Glauber dynamics of the Ising antiferromagnet in a field on the stack of honeycomb layers

Every site of the stack of honeycomb layers (each site has 3 in-plane bonds and 2 interlayer bonds) has a spin + or −. A configuration's weight has a factor 3/5 per bond with equal spins and 2 per +. At rate 1 each site is redrawn given the rest. Bound the generator's least nonzero decay rate Δ, for all large periodic systems whose sides are multiples of 6 cells.

All bounds and ranges are rounded outwards (lower limits down, upper ones up).

Dobrushin's bound. A one-site difference between two coupled copies heals at rate 1. It spreads to a neighbour no faster than its influence, the total variation by which it changes that neighbour's law. So Δ ≥ 1 − Σ influence. Throughout, outside neighbours are treated as independent, even if shared or adjacent, which only adds cases. A site's law, as one neighbour (the partner) changes, with one row for each value of its odds:
other neighbours | odds +:− without the partner | P(+) if the partner is +, − | influence (decimals rounded up)
in-plane bond:
in-plane ++, interlayer ++ | 162:625 | 486/3611, 54/179 | 0.1671
in-plane ++, interlayer +− | 18:25 | 54/179, 6/11 | 480/1969
in-plane ++, interlayer −− | 2:1 | 6/11, 10/13 | 32/143
in-plane +−, interlayer −− | 50:9 | 10/13, 250/277 | 480/3601
in-plane −−, interlayer −− | 1250:81 | 250/277, 6250/6493 | 0.0601
interlayer bond:
in-plane +++, interlayer + | 162:625 | 486/3611, 54/179 | 0.1671
in-plane +++, interlayer − | 18:25 | 54/179, 6/11 | 480/1969
in-plane ++−, interlayer − | 2:1 | 6/11, 10/13 | 32/143
in-plane +−−, interlayer − | 50:9 | 10/13, 250/277 | 480/3601
in-plane −−−, interlayer − | 1250:81 | 250/277, 6250/6493 | 0.0601
With the largest influences rounded up, 1 − (3·0.2438 + 2·0.2438) is about −0.22, so it fails.

Pairs. Minus the generator is a sum H of projectors hₓ = 1 − (conditional average over site x), which commute unless adjacent, so H² ≥ H + Σ{h,h′} over bonds. Also {h,h′} ≥ −c(h + h′), with c the two sites' maximal correlation given the rest. The largest distinct values:
bond | their odds without each other | joint weights | c²
in-plane | 18:25, 18:25 | [[324,750], [750,625]] | 360000²/(1074·1375·1074·1375) = 0.0594
interlayer | 18:25, 18:25 | [[324,750], [750,625]] | 360000²/(1074·1375·1074·1375) = 0.0594
So the largest c on each bond equals the largest influence, and this gains nothing on Dobrushin.

Clusters. A semidefinite program shares the products in H² among the bonds and the connected sets of k sites, so that each set's Σb{h,h′} + Σah is ≥ 0 for every boundary. Then Δ ≥ 1 − Σa, summed over the sets that contain a site.
k | shapes | boundary cases | Δ ≥ (each a constant) | Δ ≥ (each a depends on the neighbours) | unknowns in the latter | seconds
2 | 2 | 30 | fails (≈ −0.22) | fails (≈ −0.093) | 20 | 0.06
3 | 3 | 250 | fails (≈ −0.19) | fails (≈ −0.060) | 107 | 0.8
4 | 10 | 2301 | fails (≈ −0.16) | fails (≈ −0.038) | 383 | 49

Upper bound. Δ ≤ ⟨H²⟩/⟨H⟩ for any test function. Take Σεₓuₓ, with u = 1, −1 on +, − and ε alternating in sign. With dₓ = hₓuₓ, the ratio is 1 + 2Σ_bonds Re(ε*ε′)⟨dd′⟩/Σ_sites |ε|²⟨d²⟩. Each average lies between its extremes over all boundary conditions of a surrounding patch:
patch | ⟨d²⟩ | ⟨dd′⟩ in-plane | ⟨dd′⟩ interlayer | Δ ≤
10 sites (0.02 s) | 0.354 to 0.834 | 0.064 to 0.189 | 0.065 to 0.187 | 0.614
14 sites (0.05 s) | 0.374 to 0.808 | 0.068 to 0.18 | 0.069 to 0.18 | 0.577
20 sites (1 s) | 0.391 to 0.793 | 0.075 to 0.171 | 0.076 to 0.172 | 0.525
Per cell, the last is 1 + (−6·0.075 − 4·0.076)/(2·0.793). So Δ ≤ 0.525, and none of these lower bounds is positive.